A three-state model of the dipole moment μ_z of 1,2-dioxetanone, bounded by hand

1,2-Dioxetanone, C₂H₂O₃, has the SMILES O=C1COO1, whose order numbers its heavy atoms. The conformer taken has these (x, y, z) in Å and their images under x → −x: O1 (0, 0.10, −2.00), C2 (0, 0.28, −0.83), C3 (0, −0.49, 0.48), O4 (0, 0.78, 1.16), O5 (0, 1.48, −0.16), H on C3 (−0.90, −1.08, 0.68). Take the Coulomb Hamiltonian Ĥ of 28 electrons (10 more are frozen) in 15 orbitals: 6a′² 7a′² 8a′² 9a′² 10a′² 1a″² 11a′² 12a′² 2a″² 13a′² 14a′² 3a″² 15a′² 4a″² of Hartree–Fock (RHF) in cc-pVDZ, and the lowest of the 8 virtual combinations closest to the STO-3G space. A is the dipole moment μ_z, Σqz over all charges q, about the centre of nuclear charge (in D).

Keep only the RHF determinant Φ and the normalized parts 3a″² → 5a″² of ĤΦ and 4a″ → 5a″ of AΦ. In that order, rounding defines a finite model. With rows separated by semicolons, the energy above Φ's, in 0.01 Eh, is
H = [0, 7, 0; 7, 114, −5; 0, −5, 46],
and A = 1.809 + 0.1B, with
B = [0, 0, 29; 0, 58, 0; 29, 0, 47].
Enclose ⟨B⟩ in the lowest eigenvector ψ of H, whose eigenvalue is E₀. Bounds are rounded outwards.

The bounds on s² and 2sΔ, and the second proof's energy U, are rounded up before they are used. Widths and the percentage come from the printed numbers.

Without its first row and column, H has Gershgorin discs that start at 114 − 5 = 109 and 46 − 5 = 41. By interlacing, its second eigenvalue is at least β = 41. The discs of B give −29 ≤ B ≤ 76. A trial vector with mean energy U and variance σ² is within an angle of ψ whose sine s obeys s² ≤ σ²/(σ² + (β − U)²). If B has mean b and variance Δ² in it, splitting ψ along and across it gives b − 2sΔ − s²(b + 29) ≤ ⟨B⟩ ≤ b + 2sΔ + s²(76 − b).

Φ itself has U = b = 0, σ² = 7² = 49 and Δ² = 29² = 841. So s² ≤ 49/(49 + 41²) ≈ 0.0284, 2sΔ ≤ 9.78, and ⟨B⟩ lies in [−11, 12].

First-order perturbation theory gives (1, −7/114, 0/46), and 20 times that rounds to v = (20, −1, 0). Then v·v = 401, Hv = (−7, 26, 5) and Bv = (0, −58, 580), so U = −166/401 ≈ −0.41397, σ² = 750/401 − U² ≈ 1.6990, b = 58/401 ≈ 0.145 and Δ² = 339764/401 − b² ≈ 847.3. So s² ≤ 1.6990/(1.6990 + 41.414²) ≈ 0.000990, 2sΔ ≤ 1.84, and ⟨B⟩ lies in [−1.8, 2.1].

Correcting each entry but the first by its residual over H_ii − U gives (20, −1 − 25.6/114.4, −5/46.4), and 5 times that rounds to v = (100, −6, −1). Then v·v = 10037, Hv = (−42, 21, −16) and Bv = (−29, −348, 2853), so U = −4310/10037 ≈ −0.4294112, σ² = 2461/10037 − U² ≈ 0.060799, b = −3665/10037 ≈ −0.365 and Δ² = 8261554/10037 − b² ≈ 823.0. So s² ≤ 0.060799/(0.060799 + 41.429²) ≈ 3.55×10⁻⁵, 2sΔ ≤ 0.342, and ⟨B⟩ lies in [−0.71, −0.02].

Correcting each entry but the first by its residual over H_ii − U gives (100, −6 − 18.4/114.4, −1 + 16.4/46.4), and 5 times that rounds to v = (500, −31, −3). Then v·v = 250970, Hv = (−217, −19, 17) and Bv = (−87, −1798, 14359), so U = −107962/250970 ≈ −0.43017891, σ² = 47739/250970 − U² ≈ 0.0051641, b = −30839/250970 ≈ −0.123 and Δ² = 209421254/250970 − b² ≈ 834.4. So s² ≤ 0.0051641/(0.0051641 + 41.43²) ≈ 3.01×10⁻⁶, 2sΔ ≤ 0.101, and ⟨B⟩ lies in [−0.23, −0.02].

A second proof needs no gap. If H + λB − L is positive, its mean in ψ gives λ⟨B⟩ ≥ L − E₀ ≥ L − U, with U = −0.43017 from the last v. Each L is just under the lowest eigenvalue of H + λB, found numerically, at the best of 12 round λ of each sign. For λ = 0.002 and L = −0.43064 that matrix is [0.43064, 7, 0.058; 7, 114.54664, −5; 0.058, −5, 46.52464]. Eliminating from the last row up, exactly but shown rounded, leaves [0.430568, 7.006233; 7.006233, 114.00929], and finally 0.430568 − 7.006233²/114.00929 ≈ 1×10⁻⁵. All pivots are positive, so ⟨B⟩ ≥ (−0.43064 + 0.43017)/0.002 = −0.235.

For λ = −0.002 and L = −0.42999 that matrix is [0.42999, 7, −0.058; 7, 114.31399, −5; −0.058, −5, 46.33599]. Eliminating from the last row up, exactly but shown rounded, leaves [0.429917, 6.993741; 6.993741, 113.774453], and finally 0.429917 − 6.993741²/113.774453 ≈ 1×10⁻⁵. All pivots are positive, so ⟨B⟩ ≤ (−0.42999 + 0.43017)/(−0.002) = −0.09.

The second proof's interval is 1.4 times narrower than the first proof's best. Together they put ⟨B⟩ in [−0.23, −0.09], and this model's ⟨A⟩ in [1.786, 1.8] D. Diagonalization (uncertified) gives E₀ = −0.43023, a second eigenvalue of 45.6 against β = 41, and ⟨B⟩ = −0.162, of whose size the width is 86%. With all ¹A′ states of these orbitals, ⟨A⟩ would be 1.42; the bounds cover neither the truncation nor the rounding.